Temple's bound with a proved gap for a 14-site piece of the square lattice in the Hubbard model

The sites, with one orbital each, lie on a square grid:

 1   2   3   4
 5   6   7   8
 9  10  11  12
13  14

The 20 nearest-neighbour bonds are 1–2–3–4, 5–6–7–8, 9–10–11–12, 13–14, 1–5, 2–6, 3–7, 4–8, 5–9, 6–10, 7–11, 8–12, 9–13 and 10–14. The Hamiltonian is H = −t Σ hᵢⱼ + U Σ nᵢ↑nᵢ↓, where hᵢⱼ = Σσ (c†ᵢσ cⱼσ + h.c.) hops along a bond. Here t = 1 and U = 2, so energies are in units of t.

With five electrons and total spin 1/2, this finite lattice model has 19,110 multiplets, with energies E₀ ≤ E₁ ≤ …. We bound E₀ from both sides, using only products of the Hamiltonian with vectors.

Bounds are rounded outwards: lower ones (including Temple's ρ) down, and upper ones (the mean energies) up. Differences and percentages come from the printed numbers.

Temple's inequality says that a state with mean energy m and variance σ² gives E₀ ≥ m − σ²/(ρ − m), provided that m < ρ ≤ E₁. It follows from ⟨(H − E₀)(H − ρ)⟩ ≥ 0. A Ritz value for E₁ is an upper bound, so it can't serve as ρ. But the repulsion is positive, so no level Eⱼ falls as U grows, and at U = 0 all are known. The one-electron levels are ±3.1053, ±2.2074, ±1.8280, ±1.1116, ±0.8602, ±0.4089 and 0 (twice). Listing their occupations from the lowest up, the free doublets begin:

level | occupations | energy
E₀ | 221 | −12.4534
E₁ | 212 | −12.0740
E₂ | 2201 | −11.7370
E₃ | 22001 | −11.4856
E₄–E₅ | 2111 | −11.3576

The free E₁ gives ρ = −12.075, but at U = 2 the best trial state has m = −11.7642778, which is above it. So start from E₃ ≥ −11.486 and raise U in steps, with the start and the steps planned from the numerical low spectrum up to the final U. Eⱼ ≥ x means that at most j levels lie below x, so finding i of them in a window under x leaves at most j − i below the window, there and at all larger U. Residuals verify each value to 10⁻⁴ (0.2 s in all, without the planning).

U | known | eigenvalues found below that | conclusion
0.55 | E₃ ≥ −11.486 | −11.5014 | E₂ ≥ −11.502
1.5 | E₂ ≥ −11.502 | −11.5128 | E₁ ≥ −11.513

So ρ = −11.513 is valid at U = 2, whereas such a chain from E₂ is estimated to end near −11.74. The trial states are Lanczos vectors grown from the free ground doublet, which has Σ⟨nᵢ↑nᵢ↓⟩ = 0.008 + 2×0.022 + 0.034 + 0.015 + 0.033 + 0.042 + 0.063 + 0.047 + 0.050 + 0.065 + 0.013 + 0.016 + 0.017 = 0.447, and so m ≈ −12.4534 + 2×0.447. The tridiagonal matrix begins with −11.56, −4.03, −3.10, 0.84, 0.14 on its diagonal and 1.15, 2.80, 4.46, 5.83 beside it. Lehmann's bound is Temple's for the vector of the same Krylov space that makes it highest. Widths are shares of the 0.205 that m gains in all.

Lanczos steps | m ≥ E₀ | σ² | ρ − m | Temple | width | Lehmann | width
0 | −11.5596 | 1.33 | 0.0466 | −40.2 | 13971% | −40.2 | 13971%
1 | −11.7325 | 0.1728 | 0.2195 | −12.52 | 384% | −12.44 | 345%
2 | −11.7550 | 0.0579 | 0.2420 | −12.00 | 120% | −11.93 | 85%
3 | −11.760 | 0.0196 | 0.247 | −11.840 | 39% | −11.815 | 27%
4 | −11.763 | 0.00681 | 0.250 | −11.791 | 14% | −11.781 | 8.8%
6 | −11.76412 | 0.000725 | 0.25112 | −11.7671 | 1.5% | −11.7661 | 0.97%
8 | −11.764244 | 0.000138 | 0.251244 | −11.76480 | 0.27% | −11.76455 | 0.15%
10 | −11.764271 | 0.000041 | 0.251271 | −11.76444 | 0.082% | −11.764347 | 0.037%
12 | −11.7642778 | 0.0000086 | 0.2512778 | −11.764313 | 0.017% | −11.764295 | 0.0084%

Taking E₀ ≈ −11.7642778, after two steps the upper bound is off by 0.0093 and Temple's by 0.24. The inequality allows the admixed states to sit at ρ, 0.251 above E₀, while their typical excitation energy σ²/(m − E₀) is 0.0579/0.0093 ≈ 6.2. The numerical E₁ ≈ −11.374 in place of ρ would narrow Temple's last bracket by a factor of 1.55. Temple's last bound is −11.764313, and Lehmann's best gives −11.764295 ≤ E₀ ≤ −11.7642778. This doublet is nondegenerate, with the next at least 0.2512778 higher.